Solvable potentials from below for a cubic potential on the line

(a) A particle on the line has H = −d²/dx² + V with V = |x|³/4 + 4x² + 4|x| (ħ²/2m = 1). E₀ < E₁ < … are its levels among odd states. Bound the first levels from below, each by its own solvable potential, and enclose the spacing E₁ − E₀.
(b) As in (a), with V = |x|³/4 + 9x² + 4|x|.

Bounds are rounded outwards (lower ones down, upper ones up). Percentages and bounds on E₁ − E₀ come from the rounded numbers as printed.

(a) Writing ψ = xf(|x|) makes f a radial function in 3 dimensions, with ∇²f = f″ + 2f′/x and weight x². Below, x stands for |x|.

By the min–max principle, V ≥ V₀ + C everywhere puts each level at least C above the matching level of V₀. The best V₀ can differ for each n.

Level n = 0. The isotonic potential V₀ = 144x²/25 − 9/(100x²) has levels eₙ = (12/5)(4n + 14/5). Since
  x²(V − V₀ − 237/125) = x⁵/4 − 44x⁴/25 + 4x³ − 237x²/125 + 9/100 = (x − 2/5)²[(1/4)x(x − 78/25)² + 174x/625 + 71/625] + (256/625)(x − 67/160)² ≥ 0
min–max gives E₀ ≥ 168/25 + 237/125 = 1077/125.

Level n = 1. The isotonic potential V₀ = 841x²/144 − 11/(144x²) has levels eₙ = (29/12)(4n + 17/6). Since
  x²(V − V₀ − 7/4) = x⁵/4 − 265x⁴/144 + 4x³ − 7x²/4 + 11/144 = (x − 1/3)²[(1/4)x(x − 241/72)² + 1151x/20736 + 6121/63504] + (968/3969)(x − 137/264)² ≥ 0
min–max gives E₁ ≥ 1189/72 + 7/4 = 1315/72.

Level n = 2. With the same comparison to V₀ = 841x²/144 − 11/(144x²), min–max gives E₂ ≥ 1885/72 + 7/4 = 2011/72.

Upper bounds. The eigenvalues of H on any two-dimensional subspace, its Ritz values, lie above E₀ and E₁ in turn. Take φ = x^(3/2) e^(−4x) and the orthogonal χ = (x − 3/4)φ. Matrix elements are taken as (g, Hh) = ∫(g′h′ + Vgh). Averaging over the normalized φ², ⟨xⁿ⁺¹⟩/⟨xⁿ⟩ = (n + 6)/8, so ⟨1/x²⟩ = 16/5, ⟨1/x⟩ = 8/5, ⟨x⟩ = 3/4, ⟨x²⟩ = 21/32, ⟨x³⟩ = 21/32, ⟨x⁴⟩ = 189/256 and ⟨x⁵⟩ = 945/1024. Then
  (φ, Hφ) = ⟨x³/4 + 4x² + 4x + 16 − 12/x + 9/(4x²)⟩ = 21/128 + 21/8 + 3 + 16 − 96/5 + 36/5 = 1253/128
  (φ, Hχ) = ⟨x⁴/4 + 61x³/16 + x² + 13x − 28 + 51/(4x) − 27/(16x²)⟩ = 189/1024 + 1281/512 + 21/32 + 39/4 − 28 + 102/5 − 27/5 = 95/1024
  (χ, Hχ) = ⟨x⁵/4 + 29x⁴/8 − 119x³/64 + 49x²/4 − 167x/4 + 157/4 − 99/(8x) + 81/(64x²)⟩ = 945/4096 + 5481/2048 − 2499/2048 + 1029/128 − 501/16 + 157/4 − 99/5 + 81/20 = 7837/4096
  ‖χ‖² = ⟨x² − 3x/2 + 9/16⟩ = 21/32 − 9/8 + 9/16 = 3/32
The Ritz values solve (E − 1253/128)(E − 7837/384) = 9025/98304, so E₀ ≤ 2899/192 − √((2039/384)² + 9025/98304) < 9.8 and E₁ ≤ 2899/192 + √((2039/384)² + 9025/98304) < 20.5.

So 8.6 ≤ E₀ ≤ 9.8 and 18.2 ≤ E₁ ≤ 20.5, which gives 8.4 ≤ E₁ − E₀ ≤ 11.9. Numerically (not certified) the levels are 9.14, 19.13 and 28.87, so the lower bounds 8.6, 18.2 and 27.9 miss by 5.4%, 9.3% and 9.7% of the first spacing.

(b) Level n = 0. The isotonic potential V₀ = 2401x²/225 − 651/(10000x²) has levels eₙ = (49/15)(4n + 143/50). Since
  x²(V − V₀ − 17/10) = x⁵/4 − 376x⁴/225 + 4x³ − 17x²/10 + 651/10000 = x(x − 1/3)²[(1/4)(x − 677/225)² + 71473/101250] + (67/150)(x − 3/8)² + 247x/48600 + 183/80000 ≥ 0
min–max gives E₀ ≥ 7007/750 + 17/10 = 4141/375.

Level n = 1. The isotonic potential V₀ = 1089x²/100 − 5339/(90000x²) has levels eₙ = (33/10)(4n + 431/150). Since
  x²(V − V₀ − 3/2) = x⁵/4 − 189x⁴/100 + 4x³ − 3x²/2 + 5339/90000 = (x − 1/3)²[(1/4)x(x − 71/20)² + (31/600)(x − 16/5)² + 27x/8000 + 29/6000] + 10747x²/270000 + 5701x/135000 ≥ 0
min–max gives E₁ ≥ 11341/500 + 3/2 = 12091/500.

Level n = 2. With the same comparison to V₀ = 1089x²/100 − 5339/(90000x²), min–max gives E₂ ≥ 17941/500 + 3/2 = 18691/500.

Upper bounds. Take φ = x² e^(−5x) and the orthogonal χ = (x − 7/10)φ. Averaging over the normalized φ², ⟨xⁿ⁺¹⟩/⟨xⁿ⟩ = (n + 7)/10, so ⟨1/x²⟩ = 10/3, ⟨1/x⟩ = 5/3, ⟨x⟩ = 7/10, ⟨x²⟩ = 14/25, ⟨x³⟩ = 63/125, ⟨x⁴⟩ = 63/125 and ⟨x⁵⟩ = 693/1250. Then
  (φ, Hφ) = ⟨x³/4 + 9x² + 4x + 25 − 20/x + 4/x²⟩ = 63/500 + 126/25 + 14/5 + 25 − 100/3 + 40/3 = 6483/500
  (φ, Hχ) = ⟨x⁴/4 + 353x³/40 − 23x²/10 + 111x/5 − 85/2 + 20/x − 14/(5x²)⟩ = 63/500 + 22239/5000 − 161/125 + 777/50 − 85/2 + 100/3 − 28/3 = 1629/5000
  (χ, Hχ) = ⟨x⁵/4 + 173x⁴/20 − 3391x³/400 + 2381x²/100 − 1576x/25 + 225/4 − 91/(5x) + 49/(25x²)⟩ = 693/5000 + 10899/2500 − 213633/50000 + 16667/1250 − 5516/125 + 225/4 − 91/3 + 98/15 = 94057/50000
  ‖χ‖² = ⟨x² − 7x/5 + 49/100⟩ = 14/25 − 49/50 + 49/100 = 7/100
The Ritz values solve (E − 6483/500)(E − 94057/3500) = 2653641/1750000, so E₀ ≤ 69719/3500 − √((12169/1750)² + 2653641/1750000) < 12.9 and E₁ ≤ 69719/3500 + √((12169/1750)² + 2653641/1750000) < 27.0.

So 11.0 ≤ E₀ ≤ 12.9 and 24.1 ≤ E₁ ≤ 27.0, which gives 11.2 ≤ E₁ − E₀ ≤ 16.0. Numerically (not certified) the levels are 11.60, 25.15 and 38.46, so the lower bounds 11.0, 24.1 and 37.3 miss by 4.4%, 7.7% and 8.6% of the first spacing.